Ground-state phase diagram of the Ising model on the simple cubic lattice

The infinite simple cubic lattice consists of the integer points (x, y, z), with metric R² = x² + y² + z². Each site has a spin σ = ±1, and H = Σ J σᵢσⱼ, counting each pair once, with couplings labelled by symmetry class.

class | R² | example | pairs per site
1 | 1 | (0,0,0) to (1,0,0) | 3
3 | 3 | (0,0,0) to (1,1,1) | 4

Bound the ground-state energy per site, E₀, for all real J₁ and J₃.

With spatial averages C = ⟨σᵢσⱼ⟩, the energy per site is E = 3J₁C₁ + 4J₃C₃. An inequality that holds in every state of a small cluster can be averaged over all the cluster's symmetry images. That makes it a linear constraint on these moments in any configuration, periodic or not. Below, a, b, c, … are the values on a cluster's sites, in order, and brackets give the classes of their pairs.

On the tetrahedron a (1,1,0), b (1,0,0), c (0,0,0), d (0,0,1) [ab, bc, cd in class 1; da in 3], one of a = b, b = c, c = d, d ≠ a must fail. Their failure rates obey 3(1 − C₁)/2 + (1 + C₃)/2 ≥ 1, or L₁ = 2 − 3C₁ + C₃ ≥ 0.
On the tetrahedron a (1,1,0), b (0,0,1), c (0,0,0), d (1,0,0) [bc, cd, da in 1; ab in 3], one of a = b, b ≠ c, c ≠ d, d ≠ a must fail. Their failure rates obey (1 − C₃)/2 + 3(1 + C₁)/2 ≥ 1, or L₂ = 2 + 3C₁ − C₃ ≥ 0.

These, with the obvious 1 + C₃ ≥ 0 and 1 − C₃ ≥ 0, enclose a polygon with 4 vertices. As E is linear, its least value at a vertex bounds E₀ from below.

vertex | k with Lₖ = 0 | C₁ | C₃ | E
I | 1 | 1 | 1 | 3J₁ + 4J₃
II | 1 | 1/3 | −1 | J₁ − 4J₃
III | 2 | −1/3 | 1 | 4J₃ − J₁
IV | 2 | −1 | −1 | −3J₁ − 4J₃

Periodic structures realize these:
I: σ = +1 everywhere.
II: σ = −1 only where z ≡ 0 mod 2 (2-site cell).
III: σ = −1 only where y + z ≡ 0 mod 2 (2-site cell).
IV: σ = −1 only where x + y + z ≡ 0 mod 2 (2-site cell, rock-salt order).

As all 4 are realized, the bound is always exact. A realized vertex is a ground state wherever no adjacent vertex (in brackets) is lower:
I: J₁ + 4J₃ ≤ 0 (II), J₁ ≤ 0 (III).
II: J₁ + 4J₃ ≥ 0 (I), J₁ ≤ 0 (IV).
III: J₁ ≥ 0 (I), J₁ + 4J₃ ≤ 0 (IV).
IV: J₁ ≥ 0 (II), J₁ + 4J₃ ≥ 0 (III).

The last table starts from the box in which each moment has its own range, and admits the Lₖ by cluster size. It counts the region's vertices and those that a structure realizes. The searches whose results were kept took under 0.01 s, with candidate clusters and inequalities already listed.

inequalities | vertices | realized | relative area
none | 4 | 2 | 1.50
up to 4 sites | 4 | 4 | 1.00